Exact dimer ground states of a spin-½ chain with two dimers per cell

Each cell n ∈ ℤ has spins aₙ, bₙ, cₙ and dₙ of length ½ (ħ = 1), in that order. With Tₙ = aₙ + bₙ and Uₙ = cₙ + dₙ,

H = D + λV, D = Σₙ [0.5 Tₙ² + Uₙ²], V = Σₙ [dₙ·Tₙ₊₁ + cₙ·Tₙ − dₙ·Uₙ₊₁].

Singlets on these dimers have energy 0. Bracket the range −λ₋ ≤ λ ≤ λ₊ in which no state is lower.

Bounds are rounded outwards (lower ones down, upper ones up), but values after ≈ are rounded to the nearest. Percentages come from the printed bounds.

If C is a spin, or a sum of spins, outside a dimer of total spin T, and has length at most ℓ, then −r T²/2 ≤ C·T ≤ ℓ T²/2, with r = 1 for ℓ = ½ and ℓ + 1 otherwise, the triplet being the worst case. H ≥ 0 as long as each dimer's term in D pays for its terms in λV.

For λ > 0, the terms of V, grouped by dimer, obey (dₙ₋₁ + cₙ)·Tₙ ≥ −2 Tₙ²/2 and −dₙ₋₁·Uₙ ≥ −(1/2) Uₙ²/2, so λ₊ ≥ 1/2. H is also the sum of the translates of

0.5 T₂² + 0.375 U₁² + 0.625 U₂² + λ[d₁·T₂ + c₂·T₂ − d₁·U₂],

which on c₁…d₂ first turns negative at |λ| = 1.0312 for total spin 0, 0.9794 for 1 and 1.9590 for 2 (and no sooner for any other), so λ₊ ≥ 0.979.

Any state with ⟨λV⟩ < 0 wins once |λ| > ⟨D⟩/|⟨V⟩|. Trial states that gained little or nothing are left out. As a product state that repeats every two cells, couple d₁ + c₂ (spin 1) with a₂ to total spin ½, pointing up, so that, for example, ⟨d₁·a₂⟩ = −1/2, ⟨dᶻ₁⟩ = 1/3 and ⟨aᶻ₂⟩ = −1/6; likewise d₂ + c₃ with b₃, pointing down; point a₁ up and b₂ down. Per cell this has ⟨D⟩ = 19/9 and ⟨V⟩ = −53/36, so λ₊ ≤ 76/53 ≈ 1.4340. The best state of a finite run, with singlets elsewhere, gives λ₊ ≤ 1.3427 on c₁…d₂ (total spin 1), 1.2812 on c₁…b₃ (0) and 1.1445 on c₁…d₃ (0). Matrix-product states of bond dimension χ give λ₊ ≤ 2.1360/2.0911 ≤ 1.0215 (χ = 4) and 1.9082/1.9075 ≤ 1.0004 (χ = 8). The shares printed above for c₁…d₂ are rounded, so its optimized bound below is higher. Sharing each term among its copies in a cluster, equally or optimally, gives these lower bounds on λ₊:

best cluster tried of each length | equal shares | optimized | short of 1.0004 by | time
d₁…d₂ | 0.825 | 0.825 | 18% | 0.03 s
c₁…d₂ | 0.976 | 0.981 | 1.9% | 0.04 s
b₁…d₂ | 0.976 | 0.981 | 1.9% | 0.04 s
b₁…a₃ | 0.976 | 0.981 | 1.9% | 0.04 s
d₁…d₃ | 0.825 | 0.9907 | 0.97% | 0.1 s
c₁…d₃ | 0.962 | 0.9927 | 0.77% | 0.3 s
d₁…b₄ | 0.772 | 0.9966 | 0.38% | 0.8 s
c₁…b₄ | 0.900 | 0.9972 | 0.32% | 4 s

So 0.9972 ≤ λ₊ ≤ 1.0004. The lower bound comes from the row c₁…b₄, and the upper from the state with χ = 8, by separate certificates that are not printed.

For λ < 0, the terms of −V, grouped by dimer, obey −(dₙ₋₁ + cₙ)·Tₙ ≥ −Tₙ²/2 and dₙ₋₁·Uₙ ≥ −Uₙ²/2, so λ₋ ≥ 1. H is also the sum of the translates of

0.5 T₂² + 0.25 U₁² + 0.75 U₂² + λ[d₁·T₂ + c₂·T₂ − d₁·U₂],

which on c₁…d₂ first turns negative at |λ| = 2.0000 for total spin 0, 1.4037 for 1, 1.6594 for 2 and 6.0000 for 3, so λ₋ ≥ 1.403.

As a product state that repeats every cell, couple a₁ with b₁ to a singlet, so that ⟨a₁·b₁⟩ = −3/4; likewise d₁ with c₂. Per cell this has ⟨D⟩ = 3/2 and ⟨V⟩ = 3/4, so λ₋ ≤ 2. Finite runs give λ₋ ≤ 1.7928 on c₁…d₂ (total spin 1) and 1.6244 on c₁…d₃ (0). Matrix-product states give λ₋ ≤ 1.55713/0.98392 ≤ 1.5826 (χ = 4), 1.46209/0.94002 ≤ 1.5554 (χ = 8) and 1.45096/0.93649 ≤ 1.5494 (χ = 16). The shares printed above for c₁…d₂ are rounded, so its optimized bound below is higher. Clusters give these lower bounds on λ₋:

best cluster tried of each length | equal shares | optimized | short of 1.5494 by | time
d₁…d₂ | 1.338 | 1.338 | 14% | 0.02 s
c₁…d₂ | 1.393 | 1.407 | 9.2% | 0.03 s
b₁…d₂ | 1.393 | 1.407 | 9.2% | 0.03 s
b₁…a₃ | 1.393 | 1.407 | 9.2% | 0.04 s
d₁…d₃ | 1.338 | 1.473 | 4.9% | 0.1 s
c₁…d₃ | 1.431 | 1.473 | 4.9% | 0.2 s
d₁…b₄ | 1.195 | 1.505 | 2.9% | 0.9 s
c₁…b₄ | 1.276 | 1.506 | 2.8% | 4 s

So 1.506 ≤ λ₋ ≤ 1.5494. The lower bound comes from the row c₁…b₄, and the upper from the state with χ = 16, by separate certificates that are not printed.